A characteristic polynomial for the spin-1/2 XXZ model on a graph of six sites and ten bonds

The bonds ⟨ij⟩ are 1–2, 1–3, 1–4, 2–3, 2–4, 3–5, 3–6, 4–5, 4–6, 5–6. H = Σ J [Δ SᵢᶻSⱼᶻ − SᵢˣSⱼˣ − SᵢʸSⱼʸ], in the sector whose total Sᶻ is N below its maximum. Enclose the lowest eigenvalue E₀ for
  (a) N = 3; J = 4; Δ = 1/2
  (b) N = 3; J = 4 on 1–2, 5–6 and 8 elsewhere; Δ = 0
  (c) N = 3; J = 4; Δ = −1/2
  (d) N = 3; J = 4; Δ = −2

Bounds are rounded outwards (lower ones down, upper ones up). Percentages come from the rounded numbers as printed.

(a) No off-diagonal element is positive, so by Perron–Frobenius some ground state is nonnegative and has every symmetry. Up to the site permutations (1 5 2 6), (1 2) and (3 4), and flipping all spins, the amplitudes (with their weights) are ψ₁ on ↓↓↓↑↑↑ (4), ψ₂ on ↓↓↑↑↓↑ (8), ψ₃ on ↓↑↓↑↓↑ (8). The weight w counts the configurations that share an amplitude. H is symmetric for the squared norm Σ wψ², and ⟨H⟩ = Σ wψ(Hψ)/Σ wψ². On the amplitudes, H acts as
  (Hψ)₁ = ψ₁ − 8ψ₂
  (Hψ)₂ = −4ψ₁ − 4ψ₂ − 8ψ₃
  (Hψ)₃ = −8ψ₂ − 5ψ₃
The sums of the principal minors, size by size, are 1 − 4 − 5 = −8; −36 − 5 − 44 = −85; 116. So q(x) = det(x − H) = x³ + 8x² − 85x − 116.

Expand about a whole number just below the spectrum: q(−14 + u) = u³ − 34u² + 279u − 102. The roots u are real because H is Hermitian, and positive because the signs alternate. With cₖ the coefficient of uᵏ, Σ 1/u = −c₁/c₀ and Σ 1/u² = (c₁² − 2c₀c₂)/c₀², and each sum exceeds the term of the lowest root. Σ 1/u = 93/34 gives E₀ ≥ −13.6345 (Newton's step), and Σ 1/u² = (279² − 2·102·34)/102² gives E₀ ≥ −14 + 102/√70905 ≥ −13.6170. The quotient of the sums is a weighted mean of the roots, so E₀ ≤ −14 + 279·102/70905 ≤ −13.5986. The trial state ψ = (5, 9, 8) has Hψ = (−67, −120, −112) and ⟨H⟩ = (−1340 − 8640 − 7168)/(100 + 648 + 512) = −1429/105 ≤ −13.6095.

Hence −13.6170 ≤ E₀ ≤ −13.6095, a gap of 0.065% of the trial energy's depth below the best unsymmetrized configuration (at −2). Numerically (uncertified) E₀ ≈ −13.61671, so the upper bound has 96% of the slack.

(b) Now
  (Hψ)₁ = −16ψ₂
  (Hψ)₂ = −8ψ₁ − 2ψ₂ − 16ψ₃
  (Hψ)₃ = −16ψ₂ − 4ψ₃
The minors add to −2 − 4 = −6; −128 − 248 = −376; 512. So q(x) = x³ + 6x² − 376x − 512.

Now q(−23 + u) = u³ − 63u² + 935u − 857. Σ 1/u = 935/857 gives E₀ ≥ −22.0835, and Σ 1/u² = (935² − 2·857·63)/857² gives E₀ ≥ −23 + 857/√766243 ≥ −22.0210. Their quotient gives E₀ ≤ −23 + 935·857/766243 ≤ −21.9542. The trial state ψ = (5, 7, 6) has Hψ = (−112, −150, −136) and ⟨H⟩ = (−2240 − 8400 − 6528)/(100 + 392 + 288) = −4292/195 ≤ −22.0102.

Hence −22.0210 ≤ E₀ ≤ −22.0102, a gap of 0.049% of the trial energy's depth below the best unsymmetrized configuration (at 0). Numerically E₀ ≈ −22.0197, so the upper bound has 88% of the slack.

(c) Now
  (Hψ)₁ = −ψ₁ − 8ψ₂
  (Hψ)₂ = −4ψ₁ − 8ψ₃
  (Hψ)₃ = −8ψ₂ − 3ψ₃
The minors add to −1 − 3 = −4; −32 + 3 − 64 = −93; 160. So q(x) = x³ + 4x² − 93x − 160.

Now q(−12 + u) = u³ − 32u² + 243u − 196. Σ 1/u = 243/196 gives E₀ ≥ −11.1935, and Σ 1/u² = (243² − 2·196·32)/196² gives E₀ ≥ −12 + 196/√46505 ≥ −11.0912. Their quotient gives E₀ ≤ −12 + 243·196/46505 ≤ −10.9758. The trial state ψ = (3, 4, 4) has Hψ = (−35, −44, −44) and ⟨H⟩ = (−420 − 1408 − 1408)/(36 + 128 + 128) = −809/73 ≤ −11.0821.

Hence −11.0912 ≤ E₀ ≤ −11.0821, a gap of 0.090% of the trial energy's depth below the best unsymmetrized configuration (at −1). Numerically E₀ ≈ −11.08671, so the upper bound has 51% of the slack.

(d) Now
  (Hψ)₁ = −4ψ₁ − 8ψ₂
  (Hψ)₂ = −4ψ₁ + 6ψ₂ − 8ψ₃
  (Hψ)₃ = −8ψ₂
The minors add to −4 + 6 = 2; −56 − 64 = −120; 256. So q(x) = x³ − 2x² − 120x − 256.

Now q(−9 + u) = u³ − 29u² + 159u − 67. Σ 1/u = 159/67 gives E₀ ≥ −8.5787, and Σ 1/u² = (159² − 2·67·29)/67² gives E₀ ≥ −9 + 67/√21395 ≥ −8.5420. Their quotient gives E₀ ≤ −9 + 159·67/21395 ≤ −8.5020. The trial state ψ = (7, 4, 4) has Hψ = (−60, −36, −32) and ⟨H⟩ = (−1680 − 1152 − 1024)/(196 + 128 + 128) = −964/113 ≤ −8.5309.

Hence −8.5420 ≤ E₀ ≤ −8.5309, a gap of 0.24% of the trial energy's depth below the best unsymmetrized configuration (at −4). Numerically E₀ ≈ −8.5408, so the upper bound has 89% of the slack.